Two fermions and an impurity in a one-dimensional trap

Two identical fermions A of mass 1 and an atom B of mass 6 move on a continuous line, each in a harmonic trap with ħ = ω = 1. Pairs repel by gδ(x − x′), with g(AB) = 2. E is the lowest level of odd parity of the internal motion, without the centre of mass's ½.

Bounds are rounded outwards (lower ones down, upper ones up). Gaps come from the printed numbers.

In mass-scaled coordinates this is a plane oscillator, where a pair of reduced mass μ makes a δ line of strength γ = g√μ: 2√(6/7) = 1.8516 for AB. Each ordering fills a wedge of angle φ, with cos²φ = (1/2) × (6/7)/1² = 3/7 (49.107°) for AAB and cos²φ = (6/7) × (6/7)/6² = 1/49 (81.787°) for ABA. Free levels are 2, 4, 4, 6, 6, 6, 8, 8, …, and hard cores on all three pairs give 1 + 180°/81.787° in ABA, so 2 ≤ E ≤ 3.201.

In the free state with (0, 1) quanta along and across AA, √π V = 2 × 1.8516 × 4/7 ≈ 2.116, so first order estimates 2 + 2.116/√π = 3.194.

Weinstein weakens each line by letting it act on only n Hermite modes. With G their free resolvent, each negative eigenvalue of 1/γ + G(ε) is a level lifted above ε. Take ε = 2.66 and the mode x exp(−x²/2), which leaves 1.16 for the motion across. On one line G = Γ(−0.33)/2Γ(0.17) = −0.3747. Between lines whose directions differ by θ, √π G = Σⱼ C(2j, j) 4⁻ʲ cos²ʲ⁻¹θ (cos²θ − 2j sin²θ)/(2j + 2 − ε):
AB and the other AB, θ = 180° − 81.787°: −√(1/49) × [−1/0.66 − (95/98)/1.34 − (573/19208)/3.34 − 0.000762/5.34 − 1.82×10⁻⁵/7.34 + …], so the whole series gives G = 0.1812.
On the normalized difference of the AB modes, 1/γ + G = 0.5401 − 0.3747 − 0.1812 ≈ −0.016. Of one free level under 2.66, none can stay, so E ≥ 2.66. At 2.71, 0.061 lifts zero of one, too few.

Rayleigh–Ritz with polynomials in each wedge's polar coordinates gives upper bounds. Gaps are relative to the shift from 2, about 0.671.
n | trial functions | lower | upper | gap | time
1 | 4 | 2.66 | 2.80 | 21% | 40 ms
2 | 12 | 2.67081 | 2.67138 | 0.085% | 40 ms
4 | 40 | 2.670935 | 2.670959 | 0.0036% | 50 ms
8 | 84 | 2.6709536 | 2.6709574 | 0.00057% | 60 ms
16 | 180 | 2.67095665 | 2.67095728 | 9.4×10⁻⁵% | 90 ms
So 2.67095665 ≤ E ≤ 2.67095728.

The same methods enclose the other low levels of this symmetry.
level | free | bounds (lower at n = 8) | all cores hard
second | 4 | [4.266073, 4.266075] | 1 + 180°/49.107° ≈ 4.665 in AAB
third | 4 | [4.616296, 4.616307] | 3 + 180°/81.787° ≈ 5.201 in ABA
fourth | 6 | [6.231620, 6.231624] | 3 + 180°/49.107° ≈ 6.665 in AAB
fifth | 6 | [6.566043, 6.566063] | 5 + 180°/81.787° ≈ 7.201 in ABA
sixth | 6 | [6.707529, 6.707531] | 1 + 540°/81.787° ≈ 7.603 in ABA

Scaling all couplings:
g(AB) | lower at n = 16 | upper
0.2 | 2.1119257 | 2.1119258
1 | 2.4381535 | 2.4381538
4 | 2.8869645 | 2.8869661
20 | 3.1325054 | 3.1325094